Gap at charge neutrality of a Dirac cone in a square superlattice with plane group p4gm

In the infinite plane, H = σ·p + U + mσz with p = −i∇ and

U = 0.2 C₂ − 0.1 C₃
m = 0.2 − 0.5 C₁
C₁ = cos x cos y
C₂ = cos 2x + cos 2y
C₃ = sin 2x sin y − sin x sin 2y

The coordinates are the phases of the reciprocal basis vectors b₁ and b₂, the second anticlockwise of the first, and energies are in units of ħ|b₁| times the cone's velocity. Reciprocal vectors G = (h, j) have integer entries, and |G|² = h² + j². Number the bands in order as …, −1, 1, …, continuing from the bare cones. Bound Δ = min E₁(k) − max E₋₁(k).

Bounds, including those on ‖W‖ and |k| below, are rounded outwards (lower ones down, upper ones up). Percentages and bounds on Δ come from the printed numbers.

Subdivision bounds the two entries of W = U + mσz: −0.23 ≤ 0.2 − 0.5 C₁ + 0.2 C₂ − 0.1 C₃ ≤ 1.11 and −0.69 ≤ −0.2 + 0.5 C₁ + 0.2 C₂ − 0.1 C₃ ≤ 0.71. So ‖W‖ ≤ 1.11.

H has no lowest level, so a truncated matrix A gives no bound by itself. In the window |E| < 0.71, and for |k| ≤ 0.708, an omitted wave keeps a margin d = |G| − 0.708 − 1.11 − 0.71. If every d is positive, the omitted block of H − E has an inverse between ±1/d, even while W is being switched on. So by the Schur complement, with N states kept, bands −1 and 1 lie between levels N/2 and N/2 + 1 of A − R and the same levels of A + R, where R = Σ W|p⟩⟨p|W/d over the omitted states. A bound counts only if it falls inside the window. Where a coarse search puts the edges:

states | least d | E₋₁ at Γ, in A | certified | E₁ at Γ, in A | certified
18 | (√4 − 0.708) − 1.82 ≈ −0.53 | −0.1874 | no bound | 0.1883 | no bound
42 | (√8 − 0.708) − 1.82 ≈ 0.30 | −0.1897 | [−0.1908, −0.1885] | 0.1793 | [0.1775, 0.1809]
90 | (√16 − 0.708) − 1.82 ≈ 1.47 | −0.18967 | [−0.18976, −0.18959] | 0.17930 | [0.17921, 0.17939]

In A, E₋₁ is too high with 18 states, and E₁ is too high with 18 states. The lattice's symmetries, with the spin turned to match and time reversed for each reflection, leave 1/8 of the zone, a triangle with corners Γ = (0, 0), X = (1/2, 0) and M = (1/2, 1/2).

k | bare cones | E₋₁ | E₁
Γ | 0, 0 | [−0.190, −0.189] | [0.179, 0.180]
X | −0.50, 0.50 | [−0.516, −0.514] | [0.504, 0.505]
M | −0.71, 0.71 | [−0.614, −0.613] | [0.604, 0.605]

A is affine in k. On a triangle, the top Ritz value of A + R in the centre's states up to band −1 is convex, and so greatest at a corner. Six triangles give E₋₁ ≤ −0.179:

corners | top Ritz value there
Γ, (1/8, 0), (1/16, 1/16) | −0.179, −0.216, −0.204
(1/16, 1/16), (1/8, 0), (1/8, 1/8) | −0.204, −0.215, −0.248
(1/8, 0), (1/4, 0), (1/8, 1/8) | −0.220, −0.297, −0.239
(1/8, 1/8), (1/4, 0), (1/4, 1/4) | −0.248, −0.280, −0.374
(1/4, 0), X, (1/4, 1/4) | −0.297, −0.496, −0.345
(1/4, 1/4), X, M | −0.375, −0.451, −0.570

For E₁, add to A − R a large multiple of the projector on the centre's states up to band −1. By its rank, the least eigenvalue is still at most the level that bounds E₁. That is concave, and so least at a corner. Six triangles give E₁ ≥ 0.169:

corners | least eigenvalue there
Γ, (1/8, 0), (1/16, 1/16) | 0.169, 0.205, 0.193
(1/16, 1/16), (1/8, 0), (1/8, 1/8) | 0.194, 0.205, 0.238
(1/8, 0), (1/4, 0), (1/8, 1/8) | 0.209, 0.286, 0.228
(1/8, 1/8), (1/4, 0), (1/4, 1/4) | 0.237, 0.269, 0.363
(1/4, 0), X, (1/4, 1/4) | 0.287, 0.485, 0.334
(1/4, 1/4), X, M | 0.364, 0.439, 0.560

Conversely, E₋₁ ≥ −0.18976 at Γ and E₁ ≤ 0.17939 there too, so Δ ≤ 0.36915. The slack is the distance to that, as a share of its size. Now bisect the worst cell repeatedly, each half keeping its parent's bound if that is better.

triangles | max E₋₁ ≤ | min E₁ ≥ | Δ ≥ | slack | time
6 + 6 | −0.179 | 0.169 | 0.348 | 5.7% | 0.2 s
24 + 24 | −0.18959 | 0.17921 | 0.36880 | 0.095% | 0.9 s

So 0.36880 ≤ Δ ≤ 0.36915. Discarding the cells whose bounds rule them out puts the maximum within 0.016 of Γ and the minimum within 0.016 of Γ, up to symmetry.